⁹⁶Pd in the f5/2–p3/2–p1/2–g9/2 shell model with a Gaussian force, spin 2

⁹⁶Pd is modelled as 18 protons outside an inert ⁷⁸Ni core, in the finite basis of the orbits 0f5/2, 1p3/2, 1p1/2 and 0g9/2 at ε = 0, 1.1, 2.5 and 4 MeV. They interact only through the force v exp(−r₁₂²/(0.6 b)²), for oscillator orbitals of length b, with v = −48 MeV in spin singlets and −12 MeV in triplets. Bound E, the lowest of the 85 levels with spin I = 2 and either parity.

Bounds are rounded outwards (lower ones down, upper ones up). Gaps come from the printed numbers, and each set of other percentages is rounded to sum to 100%, counting any unlisted rest.

Some diagonal elements of the interaction V, in MeV:
p3/2–p3/2, J = 0, 2: −1.07, −0.33
p3/2–p1/2, J = 1, 2: −0.08, −0.58
p3/2–g9/2, J = 3…6: −0.51, −0.05, −0.19, −0.05
p1/2–p1/2, J = 0: −0.58
p1/2–g9/2, J = 4, 5: −0.06, −0.28
g9/2–g9/2, J = 0, 2, 4, 6, 8: −1.32, −0.46, −0.24, −0.17, −0.12
Between J = 0 pairs in f5/2, p3/2, p1/2, g9/2, V ≈ [−1.16, −0.44, −0.33, −0.96; −0.44, −1.07, −0.70, −0.58; −0.33, −0.70, −0.58, −0.39; −0.96, −0.58, −0.39, −1.32].

Average over all determinants of (f5/2)⁶ (p3/2)⁴ (p1/2)² (g9/2)⁶. Pair counts times means of the unrounded V are 15·(−0.2880) for f5/2–f5/2, 24·(−0.2087) for f5/2–p3/2, 12·(−0.1927) for f5/2–p1/2, 36·(−0.2683) for f5/2–g9/2, 6·(−0.4538) for p3/2–p3/2, 8·(−0.3926) for p3/2–p1/2, 24·(−0.1669) for p3/2–g9/2, 1·(−0.5761) for p1/2–p1/2, 12·(−0.1788) for p1/2–g9/2 and 15·(−0.2212) for g9/2–g9/2. With Σε = 33.4, this centroid, taken without regard to spin, is −3.81.

H is the sum over 153 pairs of V + (ε₁ + ε₂)/17, whose lowest eigenvalues are at least −2.611 (J = 0⁺), −1.014 (J = 2⁺), −0.784 (J = 0⁺), −0.472 (J = 4⁺), −0.452 (J = 7⁻), −0.385 (J = 2⁺), −0.278 (J = 3⁻), −0.274 (J = 5⁻), −0.156 (J = 2⁺) and −0.098 (J = 4⁺). So E ≥ 153·(−2.611) ≥ −399.49. By Yang's bound one pair state holds at most 18·6/(2·22) = 27/11 pairs, so filling the multiplets gives E ≥ (27/11)·(−2.611) + (135/11)·(−1.014) + (27/11)·(−0.784) + (243/11)·(−0.472) + (405/11)·(−0.452) + (135/11)·(−0.385) + (189/11)·(−0.278) + 27·(−0.274) + (135/11)·(−0.156) + (90/11)·(−0.098) ≥ −67.47.

Minimizing ⟨H⟩ over two-body density matrices that obey necessary conditions gives a lower bound. Coupled to good angular momentum, the matrix has 65 entries, with ⟨I²⟩ = 6 (which fixes the spin only on average). D, Q and G require ⟨O†O⟩ ≥ 0 for O = aa, a†a† and a†a, and T1 and T2 require ⟨O†O + OO†⟩ ≥ 0 for a†a†a† and a†a†a, in blocks labelled by the rank and parity of O. Where a row's optimum clearly violates a block not yet imposed, one is named.
conditions | blocks, largest size | E ≥ | gap | violated eigenvalue | time
D | 13, 6 | −266.02 | 27214% | G(1⁺): −22 | 30 ms
DQ | 26, 6 | −9.43 | 485% | G(3⁺): −0.40 | 40 ms
DG | 29, 9 | −6.07 | 135% | Q(4⁺): −0.22 | 70 ms
DQG | 42, 9 | −5.79 | 106% | T2(3/2⁺): −0.014 | 90 ms
+T1 | 63, 16 | −5.79 | 106% | T2(3/2⁺): −0.014 | 0.2 s
+T2 | 88, 50 | −5.74 | 101% | – | 1 s
From above, diagonalization in the better parity sector (317 states, 0.1 s) gives −4.77. So −5.74 ≤ E ≤ −4.77 MeV, with the lower bound from the +T2 row, whose own certificate isn't printed. Gaps to that upper bound are shares of 0.96 MeV, the trial state's gain below the centroid.

In the trial state, the DQG certificate's squares make up its gap of 1.02 MeV (G 98%, Q 2%). Of its 16 G blocks, these matter most. Listed, from unrounded values, are the lowest eigenvalue at the DQ optimum, the MeV lost if the block is dropped, its squares' value in the trial state, and the main transitions in its leading square.
block | eigenvalue | loss | value | transitions
(1⁺) | −0.28 | 0.059 | 0.01 | 59% f5/2→f5/2, 12% p3/2→p3/2, 9% p3/2→f5/2
(3⁺) | −0.40 | 0.058 | 0.20 | 64% f5/2→f5/2, 18% p1/2→f5/2, 10% p3/2→p3/2
(2⁻) | −0.09 | 0.024 | 0.01 | 98% g9/2→f5/2
(4⁻) | −0.23 | 0.014 | 0.02 | 41% g9/2→p1/2, 30% g9/2→f5/2, 26% g9/2→p3/2
(3⁻) | −0.15 | 0.0093 | 0.01 | 51% g9/2→p3/2, 47% g9/2→f5/2
(5⁺) | −0.28 | 0.0056 | 0.72 | 100% g9/2→g9/2

The orbits' occupations (uncertified), and the number of pairs in the fullest J = 0 state:
optimum | f5/2 | p3/2 | p1/2 | g9/2 | pairs
DQ | 5.78 | 3.72 | 1.72 | 6.78 | 4.14
DQG | 5.96 | 3.96 | 1.96 | 6.12 | 1.85
+T1 | 5.96 | 3.96 | 1.96 | 6.12 | 1.85
+T2 | 5.96 | 3.97 | 1.96 | 6.11 | 1.83
diagonalization | 5.98 | 3.98 | 1.98 | 6.06 | 1.06

The lowest level of each of these spins, with the same H, has these two lower bounds and upper bound:
I | DQG | +T2 | E ≤
0 | −5.85 | −5.83 | −5.81
2 | −5.79 | −5.74 | −4.77
4 | −5.64 | −5.53 | −4.53
6 | −5.41 | −5.19 | −4.44
8 | −5.08 | −4.72 | −4.40
10 | −4.56 | −4.12 | −3.60
Above the I = 0 level, I = 2 lies at 0.07 to 1.06, I = 4 lies at 0.28 to 1.30 and I = 6 lies at 0.62 to 1.39 MeV, and I = 8 and 10 lie above it too. A mixture of the I = 0 and 8 trial states has the same ⟨I²⟩ as I = 2 and an energy of at most −5.69, so no further positivity condition could lift that spin's bound above that energy.